The Neumann gap of a polyomino of 21 squares

· · · · · · A · · ·
· · · · · · B C D ·
· E · · · · F · · ·
G H I J K L M N O P
Q · · · R · S · T ·
· · · · U · · · · ·

With ∂ψ/∂n = 0 on the boundary of these 21 unit squares, the continuum −∇² has λ₁ = 0. Bound λ₂. Where is its eigenfunction steepest?

Bounds are rounded outwards (lower ones down, upper ones up). Widths come from the printed bounds.

Let m be the mean of ψ on a square. Over adjacent pairs, Σ(m − m′)² ≤ ∫|∇ψ|², and the variance within the squares is at most ∫|∇ψ|²/π². Adding the variances between and within them gives 1/λ₂ ≤ 1/a + 1/π², where a is the gap of the squares' graph Laplacian.

The graph is a tree. Join every pair of squares by its path. By Cauchy–Schwarz, 21/a is at most the largest total length of the paths through one link.

link | smaller side | sizes | each side's summed distances to it | total length
LM | EGHIJKLQRU | 10, 11 | 31, 23 | 10×11 + 11×31 + 10×23 = 681
KL | EGHIJKQRU | 9, 12 | 22, 34 | 9×12 + 12×22 + 9×34 = 678
JK | EGHIJQ | 6, 15 | 13, 49 | 6×15 + 15×13 + 6×49 = 579
IJ | EGHIQ | 5, 16 | 8, 64 | 5×16 + 16×8 + 5×64 = 528
FM | ABCDF | 5, 16 | 8, 51 | 5×16 + 16×8 + 5×51 = 463
HI | EGHQ | 4, 17 | 4, 80 | 4×17 + 17×4 + 4×80 = 456
BF | ABCD | 4, 17 | 4, 67 | 4×17 + 17×4 + 4×67 = 404
MN | NOPT | 4, 17 | 5, 55 | 4×17 + 17×5 + 4×55 = 373
NO | OPT | 3, 18 | 2, 72 | 3×18 + 18×2 + 3×72 = 306
GH | GQ | 2, 19 | 1, 98 | 2×19 + 19×1 + 2×98 = 253
BC | CD | 2, 19 | 1, 85 | 2×19 + 19×1 + 2×85 = 227
KR | RU | 2, 19 | 1, 65 | 2×19 + 19×1 + 2×65 = 187
GQ | Q | 1, 20 | 0, 117 | 20 + 117 = 137
CD | D | 1, 20 | 0, 104 | 20 + 104 = 124
EH | E | 1, 20 | 0, 100 | 20 + 100 = 120
OP | P | 1, 20 | 0, 91 | 20 + 91 = 111
OT | T | 1, 20 | 0, 91 | 20 + 91 = 111
AB | A | 1, 20 | 0, 87 | 20 + 87 = 107
RU | U | 1, 20 | 0, 84 | 20 + 84 = 104
MS | S | 1, 20 | 0, 63 | 20 + 63 = 83

So a ≥ 7/227 and λ₂ ≥ 0.0307. The Laplacian has the diagonal (1, 3, 2, 1, 1, 2, 2, 3, 2, 2, 3, 2, 4, 2, 3, 1, 1, 2, 1, 1, 1). With 0.0486 taken off it, the pivots are 0.951, 1.90, 1.43, 0.250, 0.951, 0.685, 1.95, 1.39, 1.23, 1.14, 2.07, 1.47, 1.81, 1.40, 2.24, 0.504, 0.0088, −3.09, 0.681, 0.179, 0.010. Only R's is negative, so a > 0.0486 and λ₂ ≥ 0.0483. From above, try a bilinear ψ with these corner values:

  ·   ·   ·   ·   ·   · −13 −13   ·   ·   ·
  ·   ·   ·   ·   ·   · −13 −13 −14 −14   ·
  ·  21  22   ·   ·   · −11 −12 −14 −14   ·
 23  22  20  13   7   1  −7 −10 −11 −13 −13
 24  23  19  14   6   2  −6  −9 −12 −13 −13
 24  24   ·   ·   4   5  −8  −7 −13 −13   ·
  ·   ·   ·   ·   5   5   ·   ·   ·   ·   ·

Summed from A to U, ∫|∇ψ|² = (0 + 16 + 16 + 0 + 12 + 82 + 12 + 58 + 220 + 298 + 154 + 390 + 60 + 28 + 16 + 0 + 4 + 40 + 22 + 4 + 4)/6 = 718/3, ∫ψ² = (6084 + 5410 + 6328 + 7056 + 16260 + 3640 + 19050 + 15904 + 9910 + 3748 + 652 + 420 + 2334 + 3982 + 5410 + 6084 + 20308 + 664 + 2032 + 5854 + 814)/36 = 35486/9 and ∫ψ = −1/2. Without its mean, ψ gives λ₂ ≤ 0.0608. On triangles of diameter h, Crouzeix–Raviart elements with Liu's correction, and conforming linear ones, give these lower and upper bounds:

h | edges | lower | upper | width/upper | time
1 | 148 | 0.0503 | 0.0608 | 17% | 20 ms
1/2 | 548 | 0.0532 | 0.0575 | 7.5% | 30 ms
1/4 | 2104 | 0.0544 | 0.0562 | 3.2% | 60 ms
1/8 | 8240 | 0.05500 | 0.05569 | 1.2% | 0.3 s (also bounding λ₃ to λ₆)

As the last mesh also gives λ₃ ≥ 0.145, the level is simple. An accurate trial state spends these percentages of its kinetic energy in each square, uncertified:

 ·  ·  ·  ·  ·  · <1  ·  ·  ·
 ·  ·  ·  ·  ·  ·  1  1 <1  ·
 ·  1  ·  ·  ·  ·  6  ·  ·  ·
 1  5 13 17 16 24  8  3  1 <1
<1  ·  ·  ·  2  ·  1  · <1  ·
 ·  ·  ·  · <1  ·  ·  ·  ·  ·

J, K and L take 57% of it, on 14% of the area.